A Jastrow factor for the transverse-field Ising model on a graph of five sites and six bonds

Each site has a spin ½ with Pauli matrices X, Y, Z, and a string is a product of these. Enclose the lowest eigenvalue E₀ of
  (a) H = Z₁Z₂ + Z₁Z₃ + Z₂Z₃ − 2Z₂Z₄ − 2Z₃Z₄ + Z₄Z₅ − 2X₁ − 3X₂ − 3X₃ − 3X₄ − 5X₅
  (b) H = −3Z₁Z₂ − 4Z₁Z₃ − 3Z₂Z₃ − 4Z₂Z₄ − 2Z₃Z₄ − 2Z₄Z₅ − 2X₁ − X₂ − X₃ − X₄ − 5X₅

Bounds are rounded outwards (lower ones down, upper ones up). Percentages come from the rounded numbers as printed.

(a) Call a bond broken if its ZZ term is positive, and let ψ be the product of a factor x for each broken bond. No off-diagonal element of H is positive, so the least value of Hψ/ψ is a lower bound (Barta). Flipping a spin multiplies ψ by x for each of its bonds that breaks, and by 1/x for each that heals. Divide the size of each ZZ coupling into shares for its first and second site. Then Hψ/ψ is a sum over sites of a field term, the coefficient of X times those factors, and a bond term, the shares of the broken bonds minus those of the others. Each site can be minimized separately. Take
bond | x | shares of its two sites
1–2 | 4/5 | 1/2, 1/2
1–3 | 4/5 | 1/2, 1/2
2–3 | 7/8 | 1/2, 1/2
2–4 | 3/4 | 1, 1
3–4 | 3/4 | 1, 1
4–5 | 6/7 | 1/4, 3/4
Each line names a site's bonds, and gives its field term plus its bond term for every pattern, in binary order with 1 for broken (00, 01, 10, 11 for two bonds):
  site 1 (1–2, 1–3), x = (4/5, 4/5), shares (1/2, 1/2): −32/25 − 1, −2, −2, −25/8 + 1; least −57/25
  sites 2 (1–2, 2–3, 2–4) and 3 (1–3, 2–3, 3–4), x = (4/5, 7/8, 3/4), shares (1/2, 1/2, 1): −63/40 − 2, −14/5, −72/35 − 1, −128/35 + 1, −315/128 − 1, −35/8 + 1, −45/14, −40/7 + 2; least −26/7
  site 4 (2–4, 3–4, 4–5), x = (3/4, 3/4, 6/7), shares (1, 1, 1/4): −81/56 − 9/4, −63/32 − 7/4, −18/7 − 1/4, −7/2 + 1/4, −18/7 − 1/4, −7/2 + 1/4, −32/7 + 7/4, −56/9 + 9/4; least −143/36
  site 5 (4–5), x = (6/7), shares (3/4): −30/7 − 3/4, −35/6 + 3/4; least −61/12
So E₀ ≥ −57/25 − 26/7 − 26/7 − 143/36 − 61/12 ≥ −18.7642.

For an upper bound, start from the state with X₁ = X₂ = X₃ = X₄ = X₅ = 1. With c = cos θ and s = sin θ, U = exp(iθG/2) has U†PU = cP + i·sPG if P anticommutes with G. Apply U in turn for
  G = Y₂Z₄, c₁ = 24/25, s₁ = 7/25
  G = Z₃Y₄, c₂ = 24/25, s₂ = 7/25
Only products of the fixed strings have nonzero means in the starting state, so ⟨Z₁Z₂⟩ = ⟨Z₁Z₃⟩ = ⟨Z₂Z₃⟩ = ⟨Z₄Z₅⟩ = 0, ⟨Z₂Z₄⟩ = s₁c₂ = 168/625, ⟨Z₃Z₄⟩ = c₁s₂ = 168/625, ⟨X₁⟩ = ⟨X₅⟩ = 1, ⟨X₂⟩ = c₁ = 24/25, ⟨X₃⟩ = c₂ = 24/25, ⟨X₄⟩ = c₁c₂ = 576/625. This gives ⟨H⟩ = −2·(168/625) − 2·(168/625) − 2 − 3·(24/25) − 3·(24/25) − 3·(576/625) − 5 = −83/5 = −16.6.

Hence −18.7642 ≤ E₀ ≤ −16.6, a gap of 13% of the trial energy's depth below the spectrum's mean (at 0). Numerically (uncertified) E₀ ≈ −16.8747, so the lower bound has 87% of the slack.

(b) Take
bond | x | shares of its two sites
1–2 | 2/5 | 11/4, 1/4
1–3 | 2/5 | 13/4, 3/4
2–3 | 3/4 | 7/4, 5/4
2–4 | 2/5 | 7/4, 9/4
3–4 | 1/2 | 1, 1
4–5 | 2/3 | 0, 2
The site terms are
  site 1 (1–2, 1–3), x = (2/5, 2/5), shares (11/4, 13/4): −8/25 − 6, −2 + 1/2, −2 − 1/2, −25/2 + 6; least −13/2
  site 2 (1–2, 2–3, 2–4), x = (2/5, 3/4, 2/5), shares (1/4, 7/4, 7/4): −3/25 − 15/4, −3/4 − 1/4, −16/75 − 1/4, −4/3 + 13/4, −3/4 − 13/4, −75/16 + 1/4, −4/3 + 1/4, −25/3 + 15/4; least −55/12
  site 3 (1–3, 2–3, 3–4), x = (2/5, 3/4, 1/2), shares (3/4, 5/4, 1): −3/20 − 3, −3/5 − 1, −4/15 − 1/2, −16/15 + 3/2, −15/16 − 3/2, −15/4 + 1/2, −5/3 + 1, −20/3 + 3; least −11/3
  site 4 (2–4, 3–4, 4–5), x = (2/5, 1/2, 2/3), shares (9/4, 1, 0): −2/15 − 13/4, −3/10 − 13/4, −8/15 − 5/4, −6/5 − 5/4, −5/6 + 5/4, −15/8 + 5/4, −10/3 + 13/4, −15/2 + 13/4; least −17/4
  site 5 (4–5), x = (2/3), shares (2): −10/3 − 2, −15/2 + 2; least −11/2
So E₀ ≥ −13/2 − 55/12 − 11/3 − 17/4 − 11/2 = −49/2 = −24.5.

For an upper bound, take these blocks side by side (unnormalized, with Z = 1 on ↑):
  |↑↓⟩ + 6|↓↓⟩ on sites 1 and 3, with ⟨X₁⟩ = 12/37, ⟨Z₁⟩ = −35/37, ⟨X₃⟩ = 0, ⟨Z₃⟩ = −1, ⟨Z₁Z₃⟩ = 35/37
  2|↓↓↑⟩ + 3|↓↓↓⟩ on sites 2, 4 and 5, with ⟨X₂⟩ = ⟨X₄⟩ = 0, ⟨Z₂⟩ = ⟨Z₄⟩ = −1, ⟨X₅⟩ = 12/13, ⟨Z₂Z₄⟩ = 1, ⟨Z₄Z₅⟩ = 5/13
A term's mean is the product of its parts' means in the blocks. This gives ⟨H⟩ = −3·(−35/37)·(−1) − 4·(35/37) − 3·(−1)·(−1) − 4 − 2·(−1)·(−1) − 2·(5/13) − 2·(12/37) − 5·(12/13) ≤ −21.6548.

Hence −24.5 ≤ E₀ ≤ −21.6548, a gap of 13% of the trial energy's depth below the spectrum's mean (at 0). Numerically E₀ ≈ −21.8603, so the lower bound has 93% of the slack.